Using the spin of an open shell in a 2-RDM bound: 7 electrons in 6 orbitals of the radical [CH]=C=NF with its C2–N bond stretched to 1.45 Å

The radical C₂HFN (SMILES [CH]=C=NF, with its heavy atoms numbered from the left), with its C2–N bond stretched from 1.27 to 1.45 Å. Bond lengths in Å: C1–C2 1.23. We keep 7 electrons in 6 localized ROHF/6-31G orbitals of the doublet, and freeze the other 22. Filled in the mean field: 1 = sp(N), 2 = σ(C2–N), 3 = π(C1–C2). Half filled: 4 = p(N). Empty: 5 = σ*(C2–N), 6 = π*(C1–C2).

H = Σ h_pq E_pq + ½ Σ (pq|rs)(E_pq E_rs − δ_qr E_ps), where E_pq = a_p†a_q + b_p†b_q, and a and b annihilate up and down electrons. Our bounds are for this finite model, defined by these rounded integrals, with h_pq = h_qp, (pq|rs) = (qp|rs) = (rs|pq) and all others zero. Repulsion integrals under 10 were replaced by their mean field. All energies are in millihartree.
h11 = −3563, h22 = −3942, h33 = −2455, h44 = −3210, h55 = −2985, h66 = −2103, h12 = −267, h15 = 95, h25 = 300, h34 = −345, h36 = 349, h46 = −262
(11|11) = 795, (11|22) = 492, (11|33) = 255, (11|44) = 614, (11|55) = 517, (11|66) = 261, (22|22) = 743, (22|33) = 385, (22|44) = 528, (22|55) = 691, (22|66) = 399, (33|33) = 457, (33|44) = 288, (33|55) = 391, (33|66) = 470, (44|44) = 624, (44|55) = 530, (44|66) = 295, (55|55) = 688, (55|66) = 409, (66|66) = 505
(12|12) = 21, (14|14) = 92, (15|15) = 39, (23|23) = 25, (24|24) = 40, (25|25) = 179, (26|26) = 23, (34|34) = 41, (35|35) = 18, (36|36) = 129, (45|45) = 29, (46|46) = 37, (56|56) = 29
(11|12) = 10, (11|15) = 39, (11|25) = −142, (11|34) = 97, (11|36) = −35, (11|46) = 98, (22|12) = 26, (22|15) = −54, (22|25) = −39, (22|34) = 68, (22|36) = −113, (22|46) = 57, (33|15) = −30, (33|25) = 70, (33|34) = −39, (33|36) = −26, (33|46) = −27, (44|12) = 27, (44|25) = −138, (44|34) = 93, (44|36) = −31, (44|46) = 90, (55|12) = 17, (55|15) = −40, (55|25) = −36, (55|34) = 61, (55|36) = −112, (55|46) = 61, (66|15) = −32, (66|25) = 79, (66|34) = −43, (66|36) = −14, (66|46) = −33
(12|15) = −20, (12|25) = −22, (13|14) = 19, (14|16) = 23, (14|23) = 16, (14|24) = 36, (14|45) = −24, (14|56) = −10, (15|25) = −13, (15|36) = 14, (23|24) = 19, (23|26) = −20, (23|35) = 16, (23|45) = −11, (23|56) = −25, (24|45) = −31, (24|56) = −15, (25|34) = −44, (25|36) = −46, (25|46) = −39, (26|35) = −19, (26|56) = 23, (34|36) = −28, (34|46) = 36, (35|56) = −19, (36|46) = −33

How cheaply can we narrow the window on the energy E of the lowest doublet, and how much comes from its spin alone? The variational 2-RDM (two-electron reduced density matrix) lower bound, or bootstrap, is a semidefinite program. Its unknowns are the one- and two-body moments (expectation values), and it minimizes ⟨H⟩ under conditions that the true state meets. The moments that it finds, the minimizer, need not be those of any state. They can be taken real, and averaged over spin rotations and the changes of orbitals' signs that leave H unchanged. For an open shell, averaging over rotations makes the program smaller but the bound weaker. We start with the sum rules ⟨N⟩ = 7, ⟨E_pq N⟩ = 7⟨E_pq⟩ and ⟨S²⟩ = ¾, and with ⟨O†O⟩ ≥ 0 for every O that removes two electrons (the P condition), adds two (Q) or moves one (G). Our plan from the start is to take the state with Sz = S in place of the average over rotations. In the first step we compare that with some cheap conditions, and then we set a target for the gap. At each later step we try further conditions, going on to larger ones, up to a limit, if none gains much. We shortlist them by their results, and from that list keep the cheapest that meets the target, or else the cheapest that gains at least two thirds as much as the best.

For orbital 1, say, α1 = a1†a1, β1 = b1†b1, α1′ = 1 − α1, n1 = E11, m1 = 2 − n1, q1 = n1 − 1, S1 is its spin, and z1, s1 and d1 project on zero, single and double occupation. A configuration lists the number of electrons in each orbital. The upper bound comes from a trial state, here the lowest doublet eigenvector, at −14073.50. Its main configurations, with their weights rounded down, are 222100 91.0%, 221101 2.8%, 220102 2.1%, 221200 0.98%, 202120 0.75%, 222001 0.42%. Numbers are computed in floating point unless they are called proved. Proved bounds are rounded outwards. Unproved energies and gains can be off by 1 in their last digit, as we round them so that they add up. Working uses the printed numbers, an expectation value given without working uses the unrounded moments, and a 0 may be a small number rounded.

Step 1. P, Q and G give −14085.81, which leaves a gap of 12.31. We show a few of the moments, rounded, in units of 10⁻³. We mostly pick ones that differ a lot from the trial state's, or that a test below depends on.
moment | meaning | trial state | minimizer
m2n5 | holes in σ(C2–N) times electrons in σ*(C2–N) | 42 | 58
m2n6 | holes in σ(C2–N) times electrons in π*(C1–C2) | 7 | 28
m3n6 | holes in π(C1–C2) times electrons in π*(C1–C2) | 132 | 158
n5n6 | electrons in σ*(C2–N) times electrons in π*(C1–C2) | 7 | 31
S2·S4 | spin correlation of σ(C2–N) and p(N) | −1 | 3
S4·S5 | spin correlation of p(N) and σ*(C2–N) | −1 | 2
E63² | a pair from π(C1–C2) to π*(C1–C2) | −286 | −320
Against the trial state, the minimizer changes the terms of H that move no electrons by +15.4. Among the others, it saves most on moving a pair from π(C1–C2) to π*(C1–C2) (−4.5), then an electron from σ(C2–N) to σ*(C2–N) (−4.3), then two electrons from σ(C2–N) and π(C1–C2) to σ*(C2–N) and π*(C1–C2) (−3.5).

In this step we search separately for inequalities that involve the total spin, and reserve up to two numbered tests for them, even if other kinds of test promise more. To find the other numbered tests, we scan thousands of simple inequalities and equations at the minimizer, and pick a few that it breaks, favouring short ones with a large estimated gain.

(1) Let T = S2 + S5, the spin of σ(C2–N) and σ*(C2–N), and R = S − T. They must couple to spin ½, so T·S = ½(S² + T² − R²) is 0 if T² = 0, and otherwise has these ranges: T² = ¾, −¼ to ¾; T² = 2, −½ to 1. So T² − T·S ≥ 0.
⟨T·R⟩ = ⟨S1·S2 + S2·S3 + S2·S4 + S2·S6 + S1·S5 + S3·S5 + S4·S5 + S5·S6⟩ = 0 + (−4) + 3 + 4 + (−1) + 4 + 2 + (−4) = 4
With T·S = T² + T·R, ⟨T² − T·S⟩ = ⟨−T·R⟩ = −4, which is impossible. The trial state gives 6.2. Mixing in 4/10.2 ≈ 39% of the trial state would repair it, so alone it can close at most that much of the gap.

(2) An odd number of electrons in π(C1–C2), p(N) and π*(C1–C2) leaves a net spin. With Y = m3 − q4 − n6 and T = S3 + S4 + S6, Y + 2Tz is odd, so its square is at least 1, and averaging over rotations gives 3Y² + 4T² ≥ 3.
⟨Y²⟩ = ⟨1 + m3 + n6 + 2 z3 − s4 + 2 d6 − 2 m3q4 − 2 m3n6 + 2 q4n6⟩ = 1000 + 106 + 97 + 2(34) − 970 + 2(35) − 2(22) − 2(158) + 2(−4) = 3
⟨T²⟩ = ⟨¾ s3 + ¾ s4 + ¾ s6 + 2 S3·S4 + 2 S3·S6 + 2 S4·S6⟩ = ¾(38) + ¾(970) + ¾(27) + 2(−13) + 2(4) + 2(−12) ≈ 734
⟨3Y² + 4T² − 3⟩ = 3(3) + 4(734) − 3000 = −55, which is impossible. The trial state gives 24.6. So alone it can close at most 55/79.6 ≈ 69% of the gap.

Erdahl's T1 condition is ⟨O†O + OO†⟩ ≥ 0 for any sum O of products of three annihilators. The three-body terms cancel.
(3) This tests the amplitude for moving an electron from σ(C2–N) to σ*(C2–N) with the T1 operators u = a2b4a5, v = a1b4a5 and w = a2b2a4, writing (u,v) for ⟨u†v + vu†⟩.
(u,u) = ⟨α2β4α5 + α2′β4′α5′⟩ = ⟨¼ m2 + ¼ n5 − ¼ m2q4 − ¼ m2n5 + ¼ q4n5 − ⅓ S2·S4 + ⅓ S2·S5 − ⅓ S4·S5⟩ = ¼(34) + ¼(37) − ¼(2) − ¼(58) + ¼(2) − ⅓(3) + ⅓(−6) − ⅓(2) ≈ −0.4, which is already impossible
(v,v) = ⟨α1β4α5 + α1′β4′α5′⟩ = ⟨¼ m1 + ¼ n5 − ¼ m1q4 − ¼ m1n5 + ¼ q4n5 − ⅓ S1·S4 + ⅓ S1·S5 − ⅓ S4·S5⟩ = ¼(8) + ¼(37) − ¼(4) − ¼(11) + ¼(2) − ⅓(0) + ⅓(−1) − ⅓(2) = 7
(w,w) = ⟨α2β2α4 + α2′β2′α4′⟩ = ⟨½ − ½ m2 + ½ q4 + z2 − ½ m2q4⟩ = 500 − ½(34) + ½(15) + 12 − ½(2) = 501.5
(u,v) = ⟨−a2†a1 + a2†a1β4 + a2†a1α5⟩ = ⟨−⅙ E21 + ⅓ E21q4 + ⅙ E21n5 + ⅙ E41E24 − ⅙ E51E25⟩ = −⅙(9) + ⅓(2) + ⅙(13) + ⅙(0) − ⅙(−13) = 3.5
(u,w) = ⟨a5†b4†b2a4⟩ = ⟨⅙ E52 + ⅙ E52q4 + ⅓ E42E54⟩ = ⅙(15) + ⅙(18) + ⅓(66) = 27.5
(v,w) = 0
For O = 16u − 6v − w, (O,O) = 256(−0.4) + 36(7) + 501.5 − 192(3.5) − 32(27.5) + 12(0) ≈ −901, which is impossible. The trial state gives 476.

T2 is like T1, but for products of a creator followed by two annihilators. T2′ extends T2 by letting each of its two squares add its own single annihilators, on any of the same orbitals, to O. Braces limit O to some orbitals. Three sets in braces give the orbitals for each of O's three factors. Doublet or quartet limits O to that spin. We can ask that a few orbitals have a positive reduced density matrix, with only the electron numbers and spins that the other orbitals can complete. Its higher moments are new unknowns, shared with any other condition on those orbitals.
A condition's cost is its number of Lagrange multipliers: one for an equation or inequality, and r(r + 1)/2 for each spin block with r rows, which makes 2034 for P, Q and G. Its least eigenvalue is that of its matrix at the current minimizer, in the moments' units, with a row for each distinct product of operators. Its gain is the rise in the bound when we add it and solve again. A density matrix has a row for each allowed state. Higher moments are chosen to make the least eigenvalue as large as possible, even where kept conditions share them.
Instead of averaging over rotations, we can take the member |ψ⟩ of the multiplet with Sz = S. Its up and down moments are then separate unknowns, the sum rules say that N↑ − 4, N↓ − 3 and S₊ = Σ a_p†b_p annihilate it, and each block has one change in Sz instead of one spin.
To search for good orbitals for a type of condition, we estimate the gains of many choices, solve with up to three of the most promising, and list the best. Other candidates may just take the orbitals of a numbered test. In all we solve with 14 conditions, and list 9.
condition | cost | least eigenvalue | gain
(2) alone | 1 | – | 0.19
(1) alone | 1 | – | 0.11
(3) with any coefficients | 6 | −3.1 | 0.66
(2) for every choice of orbitals | 20 | – | 0.26
doublet T1 on {1,2,5}{3,4,6}{3,4,6} | 378 | −11 | 3.83
density matrices of {2,4,5}, {2,4,6}, {3,4,6} and {4,5,6} | 416 | −0.81 | 3.52
T1 on {1,2,5}{3,4,6}{3,4,6} | 423 | −11 | 3.84
T2′ on {3,4,6} | 606 | −11 | 1.61
P, Q and G for Sz = S | 5772 | – | 7.50
Taking Sz = S gains most in this table, but we put a low cap on the others' cost. Adding all of T1 instead would gain 8.36 at a cost of 2695. As planned, we take Sz = S from now on, and the gap falls to 4.81. We set a target of 1.

Step 2. The unit is now 10⁻⁴.
moment | meaning | trial state | minimizer
m2n5 | holes in σ(C2–N) times electrons in σ*(C2–N) | 424 | 504
n5n6 | electrons in σ*(C2–N) times electrons in π*(C1–C2) | 72 | 198
α1 − β1 | spin density of sp(N) | 1 | 25
α4 − β4 | spin density of p(N) | 9349 | 9279
E52² | a pair from σ(C2–N) to σ*(C2–N) | −1770 | −1899

The negative eigenvalues of the whole T1 matrix, over spin orbitals, add up to −822 in those units, with most weight on products of the orbitals 236 (8%), 256 (8%), 356 (7%) and 245 (7%). Those of T2 add up to −4192, led by 6†36 (3%), 5†36 (3%), 5†25 (3%) and 4†36 (3%).

(4) In a doublet, the spins of σ(C2–N) and σ*(C2–N) are correlated equally along every axis, since 3 S2z S5z − S2·S5 has spin 2, which can't couple ½ to ½.
⟨3 S2z S5z − S2·S5⟩ = ⟨−½ α2′α5 + ½ β2′α5 + ½ α2′β5 + a2†b5†b2a5 − ½ β2′β5⟩ = −½(136) + ½(117) + ½(107) + 22 − ½(144) = −6, which is impossible.

(5) This tests the amplitude for moving an electron from sp(N) to σ(C2–N) with the T1 operators u = a2b2b5, v = b1b2a5 and w = a1b1b5.
(u,u) = ⟨α2β2β5 + α2′β2′β5′⟩ = ⟨β5 + α2′β2′ − α2′β5 − β2′β5⟩ = 157 + 102 − 107 − 144 = 8
(v,v) = ⟨β1β2α5 + β1′β2′α5′⟩ = ⟨α5 + β1′β2′ − β1′α5 − β2′α5⟩ = 171 + 19 − 32 − 117 = 41
(w,w) = ⟨α1β1β5 + α1′β1′β5′⟩ = ⟨β5 + α1′β1′ − α1′β5 − β1′β5⟩ = 157 + 22 − 19 − 29 = 131
(u,v) = ⟨−a2†b5†b1a5⟩ = 18
(u,w) = ⟨a2†b2†b1a1⟩ = 33
(v,w) = ⟨a5†b2†b5a1⟩ = −12
For O = 4u − 2v − w, (O,O) = 16(8) + 4(41) + 131 − 16(18) − 8(33) + 4(−12) = −177, which is impossible. The trial state gives 103.

Spin-resolved P, Q and G count only the part of O|ψ⟩ whose spin equals its Sz = M ≥ 0. With O′ = [S₊, O] and O″ = [S₊, O′], its squared norm is ⟨O†O⟩ − ⟨O′†O′⟩/(2M + 2) + ⟨O″†O″⟩/(2(2M + 2)(2M + 3)). The quadrupole sum rules say that all two-body operators of spin 2 have zero expectation in a doublet.
We solve with 16 conditions, and list 11.
condition | cost | least eigenvalue | gain
T1 on {5}{1,2}{1,2} | 32 | −9.2 | 0.10
T1 on {1,2,5} | 92 | −10 | 0.18
T2 on {1,2} | 116 | 4.3 | 0.00
quadrupole sum rules | 120 | – | 0.57
T2′ on {1,2} | 216 | 1.4 | 0.00
density matrix of {1,2,5} | 218 | – | 0.27
T1 on {2,3,5,6} | 620 | −17 | 0.45
T2 on {2,5}†{3,4,6}{3,4,6} | 642 | −40 | 1.01
spin-resolved P | 786 | −28 | 0.10
spin-resolved Q | 786 | −22 | 0.11
spin-resolved G | 3294 | −40 | 0.71
We keep T2 on {2,5}†{3,4,6}{3,4,6}, and the gap falls to 3.80.

Step 3.
moment | meaning | trial state | minimizer
m1 | holes in sp(N) | 40 | 95
m2n5 | holes in σ(C2–N) times electrons in σ*(C2–N) | 424 | 479
α4 − β4 | spin density of p(N) | 9349 | 9279
α6 − β6 | spin density of π*(C1–C2) | 298 | 323
E52² | a pair from σ(C2–N) to σ*(C2–N) | −1770 | −1867

The negative eigenvalues of T1 add up to −510, led by 245 (9%), 235 (7%), 256 (7%) and 356 (5%). Those of T2 add up to −2760, led by 6†25 (3%), 2†25 (3%), 1†25 (3%) and 3†25 (3%).

(6) This tests the amplitude for moving a pair from sp(N) to σ(C2–N) with the T1 operators u = a2b2b5, v = b1b2a5, w = a1b1b5 and x = a3b3b5.
(u,u) = ⟨α2β2β5 + α2′β2′β5′⟩ = ⟨β5 + α2′β2′ − α2′β5 − β2′β5⟩ = 12
(v,v) = ⟨β1β2α5 + β1′β2′α5′⟩ = ⟨α5 + β1′β2′ − β1′α5 − β2′α5⟩ = 48
(w,w) = ⟨α1β1β5 + α1′β1′β5′⟩ = ⟨β5 + α1′β1′ − α1′β5 − β1′β5⟩ = 130
(x,x) = ⟨α3β3β5 + α3′β3′β5′⟩ = ⟨β5 + α3′β3′ − α3′β5 − β3′β5⟩ = 335
(u,v) = ⟨−a2†b5†b1a5⟩ = 17
(u,w) = ⟨a2†b2†b1a1⟩ = 33
(u,x) = ⟨a3†b3†b2a2⟩ = 43
(v,w) = ⟨a5†b2†b5a1⟩ = −15
(v,x) = 0
(w,x) = ⟨a3†b3†b1a1⟩ = −12
For O = 7u − 3v − 2w − x, (O,O) = 49(12) + 9(48) + 4(130) + 335 − 42(17) − 28(33) − 14(43) + 12(−15) + 6(0) + 4(−12) = −593, which is impossible. The trial state gives 363. So alone it can close at most 593/956 ≈ 62% of the gap.

(7) In a doublet, the spins of σ(C2–N) and π(C1–C2) are correlated equally along every axis, since S2·S3 − 3 S2z S3z has spin 2, which can't couple ½ to ½.
⟨S2·S3 − 3 S2z S3z⟩ = ⟨−½ α2′α3′ + ½ β2′α3′ + ½ α2′β3′ − a2†b3†b2a3 − ½ β2′β3′⟩ = −½(13) + ½(22) + ½(52) − 15 − ½(47) = −8, which is impossible.

We solve with 28 conditions, and list 12. From a long list like this one we also drop some at random, but never the best of all.
condition | cost | least eigenvalue | gain
(6) alone | 1 | – | 0.07
T2 on {1,2} | 116 | 6.4 | 0.00
quadrupole sum rules | 120 | – | 0.40
T1 on {5}{1,2,3}{1,2,3} | 168 | −10 | 0.09
density matrix of {3,4,6} | 218 | – | 0.29
spin-resolved P | 786 | −10 | 0.03
spin-resolved Q | 786 | −8.2 | 0.08
T1 on {4,6}{2,3,4}{1,2,3,5,6} | 3180 | −22 | 0.76
spin-resolved G | 3294 | −27 | 0.58
T2 on {1,2,3,4,5,6}†{2,6}{3,5} | 5856 | −14 | 0.14
all of T1 | 8610 | −30 | 2.46
T2′ on {2,3,4,5,6}†{5,6}{2,3,4,5,6} | 17010 | −33 | 1.27
We keep all of T1, and the gap falls to 1.34.

Step 4. The unit is now 10⁻⁵.
moment | meaning | trial state | minimizer
m1 | holes in sp(N) | 401 | 605
m1m3 | holes in sp(N) times holes in π(C1–C2) | 105 | 333
α3 − β3 | spin density of π(C1–C2) | 3284 | 3482
α4 − β4 | spin density of p(N) | 93488 | 93135
E52² | a pair from σ(C2–N) to σ*(C2–N) | −17704 | −18114
Against the trial state, the minimizer changes the terms of H that move no electrons by +3.33. Among the others, it saves most on moving a pair from σ(C2–N) to σ*(C2–N) (−0.73), then an electron from σ(C2–N) to σ*(C2–N) (−0.58), then a pair from sp(N) to σ*(C2–N) (−0.52).

The whole T1 matrix has hardly any negative part. The negative eigenvalues of T2 add up to −4241, led by 2†25 (4%), 2†15 (4%), 5†25 (4%) and 5†35 (3%).

(8) In a doublet, the spins of sp(N) and π(C1–C2) are correlated equally along every axis, since 3 S1z S3z − S1·S3 has spin 2, which can't couple ½ to ½.
⟨3 S1z S3z − S1·S3⟩ = ⟨½ α1′α3′ − ½ β1′α3′ − ½ α1′β3′ + a1†b3†b1a3 + ½ β1′β3′⟩ = ½(31) − ½(94) − ½(112) + 14 + ½(95) = −26, which is impossible.

We solve with 11 conditions, and list 8.
condition | cost | least eigenvalue | gain
quadrupole sum rules | 120 | – | 0.09
density matrix of {1,2,5} | 218 | – | 0.05
spin-resolved P | 786 | −3.9 | 0.00
spin-resolved Q | 786 | −28 | 0.03
T2′ on {1,2,5} | 1896 | −22 | 0.02
T1 on {1,2,3,4,5} | 2660 | 3.8 | 0.00
spin-resolved G | 3294 | −73 | 0.12
T2′ on {1,2,4,5,6}†{1,2,3,4,5}{1,2,3,4,5} | 37706 | −116 | 0.63
We keep T2′ on {1,2,4,5,6}†{1,2,3,4,5}{1,2,3,4,5}, and the gap falls to 0.71.

That meets the target. All three spin-resolved conditions and the quadrupole sum rules, in place of our additions, would leave 3.52. Leaving out each addition in turn would lose 0.00, 0.58 and 0.63. So T2 on {2,5}†{3,4,6}{3,4,6}, the costliest that the target can spare, could now be dropped, which would save 642 and leave a gap of 0.71. For comparison, P, Q and G for Sz = S would leave 1.34 with all of T1 at a cost of 8610, or 0.13 with all of T2′ at a cost of 109632.

For the conditions that we kept, the Lagrange multipliers write H as a constant plus terms with nonnegative expectation values (a sum-of-squares certificate, too long to print). Rounding them and the trial state, checking in exact arithmetic and rounding the result outwards proves −14074.22 ≤ E ≤ −14073.50.
Evaluating the certificate in the trial state shows where the remaining gap is, rounded so as to add up: 0.01 in P, 0.05 in Q, 0.21 in G, 0.19 in all of T1 and 0.25 in T2′ on {1,2,4,5,6}†{1,2,3,4,5}{1,2,3,4,5}. The other condition has under 0.01.